Partition function of an Ising ferromagnet on the Chvátal graph

Spins σ = ±1 on sites a to l have H = −ΣJσσ′ over 24 bonds.
J = 1: ab, ae, ag, aj, bc, bf, bh, cd, cg, ci, de, dh, dj, ef, ei, fk, fl, gk, gl, hi, hl, ik, jk, jl
Bound ln Z at kT = 2.

Bounds are rounded outwards (lower ones down, upper ones up), and the gaps between them come from the printed numbers.

As a trial state, keep only the tree ag, bc, bh, cd, cg, ci, de, fk, gk, gl, jk. Correlations multiply along it, with t = tanh(1/2) = 0.4621, so the other bonds' J⟨σσ⟩ are: ab via gc, t³; ae via gcd, t⁴; aj via gk, t³; bf via cgk, t⁴; dh via cb, t³; dj via cgk, t⁴; ef via dcgk, t⁵; ei via dc, t³; fl via kg, t³; hi via bc, t³; hl via bcg, t⁴; ik via cg, t³; jl via kg, t³. Gibbs–Bogoliubov adds (8t³ + 4t⁴ + t⁵)/T to 12 ln 2 + 11 ln cosh(1/2), so ln Z ≥ 10.135. Retuning the tree's correlations gives 12.833, with cg moving most, to 0.999.

If a random tree contains each bond with probability ρ, then H is the mean of tree models with couplings J/ρ, and convexity bounds ln Z from above. With the three trees
ab, aj, bh, ci, de, dj, ef, ei, gk, gl, ik
ae, bh, cd, cg, dh, ei, fk, fl, gk, hi, jl
ag, bc, bf, cd, dh, dj, ef, gl, hi, hl, jk
equally likely, ln Z ≤ 12 ln 2 + 5 ln cosh(3/2) + 6 ln cosh(3/4) ≤ 14.145. Over all 423,360 spanning trees, ρ is the effective resistance: 19/42 on ci, dh, gk, jl; about 0.46 on ag, aj, bc, bh, de, ei, fk, fl; 16/35 on cd, gl, hi, jk; 155/336 on ab, ae, bf, ef; 261/560 on cg, dj, hl, ik. The unrounded values give 13.870.

Any n sites can hold Σρ ≤ n − 1, and within that limit the best ρ evens out |J|/ρ. The densest part is the whole graph, with Σ|J| = 24 for eleven tree bonds. So ln Z ≤ 12 ln 2 + 11 ln cosh(12/11) ≤ 13.870, whatever the signs.

Splitting Z by the relative signs of some spins merges them into one, which feels the sum of their fields. Each line bounds one branch's ln Z with its own best ρ, after any constant ΣJσσ′/T among the merged spins.
c = h: field 2b + 2d + g + 2i + l; 11 ln 2 + 10 ln cosh(6/5) ≤ 13.5616
c = −h: field g − l; 11 ln 2 + 10 ln cosh(9/10) ≤ 11.2230
c = h = j: field a + 2b + 3d + g + 2i + k + 2l; 10 ln 2 + ln cosh(3/2) + 8 ln cosh(21/16) ≤ 13.302
c = h = −j: field −a + 2b + d + g + 2i − k; 10 ln 2 + 7 ln cosh(8/7) + 2 ln cosh(1) ≤ 11.625
c = −h = j: field a + d + g + k; 10 ln 2 + 9 ln cosh(8/9) ≤ 10.099
c = −h = −j: field −a − d + g − k − 2l; 10 ln 2 + 9 ln cosh(1) ≤ 10.836
c = h = j = g: field 2a + 2b + 3d + 2i + 2k + 3l; 1/2 + 9 ln 2 + 2 ln cosh(3/2) + 6 ln cosh(17/12) ≤ 13.134
c = h = j = −g: field 2b + 3d + 2i + l; −1/2 + 9 ln 2 + ln cosh(3/2) + 7 ln cosh(1) ≤ 9.631
c = h = −j = g: field 2b + d + 2i + l; 1/2 + 9 ln 2 + 2 ln cosh(1) + 6 ln cosh(11/12) ≤ 9.837
c = h = −j = −g: field −2a + 2b + d + 2i − 2k − l; −1/2 + 9 ln 2 + 6 ln cosh(5/4) + 2 ln cosh(1) ≤ 10.421
c = −h = j = g: field 2a + d + 2k + l; 1/2 + 9 ln 2 + 2 ln cosh(1) + 6 ln cosh(11/12) ≤ 9.837
c = −h = j = −g: field d − l; −1/2 + 9 ln 2 + 5 ln cosh(7/10) + 3 ln cosh(2/3) ≤ 7.498
c = −h = −j = g: field −d − l; 1/2 + 9 ln 2 + 5 ln cosh(7/10) + 3 ln cosh(2/3) ≤ 8.498
c = −h = −j = −g: field −2a − d − 2k − 3l; −1/2 + 9 ln 2 + ln cosh(3/2) + 7 ln cosh(1) ≤ 9.631
The table sums Z over these branches and those of further splits, giving each its own retuned tree for the lower bound. The spins are picked greedily for the upper bound, in an untimed search. Gaps are relative to ln Z − 12 ln 2, which by enumeration is 4.678.
spins merged | ln Z ≥ | ln Z ≤ | gap | time
ch | 12.937 | 13.654 | 15% | 0.1 s
chj | 12.950 | 13.574 | 13% | 0.2 s
chjg | 12.962 | 13.328 | 7.8% | 0.3 s
chjge | 12.976 | 13.208 | 5.0% | 0.5 s
chjgef | 12.987 | 13.058 | 1.5% | 0.7 s
chjgefi | 12.991 | 13.025 | 0.73% | 1 s
chjgefia | 12.995 | 12.996 | 0.021% | 0.2 s

Of 17 rings of 4 bonds, none is frustrated; of 44 rings of 5 bonds, none is frustrated. Enumeration gives the levels −24 (×2), −16 (×24), −12 (×48), −8 (×272), … and ln Z = 12.996. Bethe's choice ρ = 1 gives 11.201, which the bounds already show to be too low. At other temperatures, without branching, ln Z is bounded as follows.
T | tree ≥ | exact | reweighted ≤
8 | 8.40 | 8.51 | 8.73
4 | 8.70 | 9.18 | 9.88
1 | 24.69 | 24.70 | 24.84
1/2 | 48.69 | 48.69 | 48.70